Ground-state bootstrap of a chain of double wells

On the whole of ℝ⁴, with ħ = 1, H = ½(p_x² + p_y² + p_z² + p_w²) + V and
  V = −0.5(x² + y² + z² + w²) + 0.5(x⁴ + y⁴ + z⁴ + w⁴) + 2(z² − w²)² + 2(x²y² + y²z²).
Bound the ground energy E₀ on both sides.

Bounds, including derived ones, are rounded outwards (lower ones down, upper ones up). Widths, growth factors and percentages come from the printed numbers, and keep two significant digits.

Expanded, V = 0.5x⁴ + 2x²y² + 0.5y⁴ + 2y²z² + 2.5z⁴ − 4z²w² + 2.5w⁴ − 0.5x² − 0.5y² − 0.5z² − 0.5w². The ground state is invariant under w → −w, z → −z, y → −y and x → −x. The partial derivatives of V are
  V_x = 2x³ + 4xy² − x
  V_y = 4x²y + 2y³ + 4yz² − y
  V_z = 4y²z + 10z³ − 8zw² − z
  V_w = −8z²w + 10w³ − w
Stationarity, ⟨[H, O]⟩ = 0, gives
  O = xp_x: ⟨p_x²⟩ = 2⟨x⁴⟩ + 4⟨x²y²⟩ − ⟨x²⟩
  O = yp_y: ⟨p_y²⟩ = 4⟨x²y²⟩ + 2⟨y⁴⟩ + 4⟨y²z²⟩ − ⟨y²⟩
  O = zp_z: ⟨p_z²⟩ = 4⟨y²z²⟩ + 10⟨z⁴⟩ − 8⟨z²w²⟩ − ⟨z²⟩
  O = wp_w: ⟨p_w²⟩ = −8⟨z²w²⟩ + 10⟨w⁴⟩ − ⟨w²⟩
So E₀ = ⟨ε⟩, with ε = 1.5x⁴ + 6x²y² + 1.5y⁴ + 6y²z² + 7.5z⁴ − 12z²w² + 7.5w⁴ − x² − y² − z² − w².

Every state has ⟨O†O⟩ ≥ 0, and the ground state also has ⟨O†[H, O]⟩ ≥ 0, as O cannot lower its energy. For O = ∂_x + W, with a polynomial W, these are ⟨P⟩ ≥ 0 and ⟨N⟩ ≥ 0, where
  P = xV_x + W² − W_x, N = ½V_xx − 2WV_x + 0.5|∇W|², and likewise in the other variables.

From below:
  O = ∂_x + 0.8x: P₁ = 2x⁴ + 4x²y² − 0.36x² − 0.8
  O = ∂_y + 1.3y: P₂ = 4x²y² + 2y⁴ + 4y²z² + 0.69y² − 1.3
  O = ∂_z + 0.8z: P₃ = 4y²z² + 10z⁴ − 8z²w² − 0.36z² − 0.8
  O = ∂_w + 0.8w: P₄ = −8z²w² + 10w⁴ − 0.36w² − 0.8
  ε − 0.5P₁ − 0.5P₂ − 0.5P₃ − 0.5P₄ = 0.5x⁴ + 2x²y² + 0.5y⁴ + 2y²z² + 2.5z⁴ − 4z²w² + 2.5w⁴ − 0.82x² − 1.345y² − 0.82z² − 0.82w² + 1.85
This equals 0.8 + 1.4x²y² + 0.96y²z² + vᵀGv, where the positive pivots of G's Gaussian elimination show that it is a sum of squares:
  v = (w², z², y², x², 1), G = [2.5, −2, 0, 0, −0.41; −2, 2.5, 0.52, 0, −0.41; 0, 0.52, 0.5, 0.3, −0.6725; 0, 0, 0.3, 0.5, −0.41; −0.41, −0.41, −0.6725, −0.41, 1.05], pivots ≈ 2.5, 0.90, 0.20, 0.049, 0.041
Hence E₀ ≥ 0.8.

From above:
  O = ∂_x + 2.4x: N₅ = −9.6x⁴ − 19.2x²y² + 7.8x² + 2y² + 2.38
  O = ∂_y + 3.1y: N₆ = −24.8x²y² − 12.4y⁴ − 24.8y²z² + 2x² + 9.2y² + 2z² + 4.305
  O = ∂_z + 5.5z: N₇ = −44y²z² − 110z⁴ + 88z²w² + 2y² + 26z² − 4w² + 14.625
  O = ∂_w + 5.5w: N₈ = 88z²w² − 110w⁴ − 4z² + 26w² + 14.625
  −ε − 0.2N₅ − 0.13N₆ − 0.084N₇ − 0.084N₈ = 0.42x⁴ + 1.064x²y² + 0.112y⁴ + 0.92y²z² + 1.74z⁴ − 2.784z²w² + 1.74w⁴ − 0.82x² − 0.764y² − 1.108z² − 0.848w² − 3.49265
This equals −5.4 + 0.9x²y² + 0.5y²z² + vᵀGv:
  v = (w², z², y², x², 1), G = [1.74, −1.392, 0, 0, −0.424; −1.392, 1.74, 0.21, 0, −0.554; 0, 0.21, 0.112, 0.082, −0.382; 0, 0, 0.082, 0.42, −0.41; −0.424, −0.554, −0.382, −0.41, 1.90735], pivots ≈ 1.7, 0.63, 0.042, 0.26, 0.13
Hence E₀ ≤ 5.4.

Give weight 1 to x, y, z and w and weight 2 to each momentum. Both conditions, for all O up to a total weight, and stationarity, for products of two such O, form a semidefinite program in the moments. Its least and greatest ⟨H⟩ bound E₀, and its duals are checked exactly. The width between the bounds is relative to the zero-point energy, E₀ − min V ≈ 2.80.

constraints | free moments | lower | upper | width | seconds
⟨V⟩ with position moments only | 14 | −0.3751 | none | — | 0.07
weight 2, without ⟨O†[H, O]⟩ ≥ 0 | 14 | 0.85 | none | — | 0.1
weight 2 (19 operators) | 14 | 0.85 | 5.24 | 1.6 | 0.1
weight 3 (55 operators) | 40 | 2.399 | 2.71 | 0.11 | 0.5
weight 4 (140 operators) | 93 | 2.42251 | 2.434 | 0.0041 | 3
weight 5 (316 operators) | 205 | 2.423186 | 2.423275 | 3.2×10⁻⁵ | 20

Trial states give E₀ ≤ 2.468 (Hartree product) and E₀ ≤ 2.423204 (15 oscillator states a variable). The bootstrap's upper bound passes the first at weight 4.

With constraints left out at weight 4, each bound's distance from the opposite end of the best interval, [2.423186, 2.423204], grows by the factor in brackets:

restriction | lower | upper
momenta appear in no product | 2.380 (×62) | 5.00 (×240)
no product of two momenta | 2.4199 (×4.8) | 2.436 (×1.2)
⟨O†O⟩ only to weight 3 | 2.402 (×31) | 2.56 (×13)
no O of weight 4 acts on x | 2.4194 (×5.5) | 2.485 (×5.7)
no O of weight 4 acts on y | 2.4177 (×7.9) | 2.520 (×9.0)

The same constraints bound other means. The further columns are uncertified.

mean of | certified at weight 4 | a loose optimum at weight 2, without ⟨O†[H, O]⟩ ≥ 0 | Hartree product state
x² | [0.3583, 0.3609] | 0.6100 | 0.35
y² | [0.2983, 0.3008] | 0.38 | 0.29
z² | [0.2508, 0.2552] | 0.60 | 0.24
w² | [0.2701, 0.2756] | 0.64 | 0.26
x²y² | [0.0920, 0.0934] | 0 within 10⁻⁴ | 0.10
z²w² | [0.0815, 0.0849] | 0.49 | 0.064
y²w² | [0.0791, 0.0819] | 0.060 | 0.076
x⁴ | [0.3525, 0.3554] | 0.5099 | 0.34
p_x² | [0.7185, 0.7205] | 0.41 | 0.73

The loose optimum has ⟨x⁴⟩/⟨x²⟩² = 1.37, while the true ratio is in [2.706, 2.769]. The variance of x is at least 0.358, so the dipole sum rule makes its polarizability at least 4 × 0.358² ≥ 0.512. A Gaussian with variances 0.34, 0.29, 0.22 and 0.24 gives E₀ ≤ 2.551, above the best upper bound by 4.6% of the zero-point energy.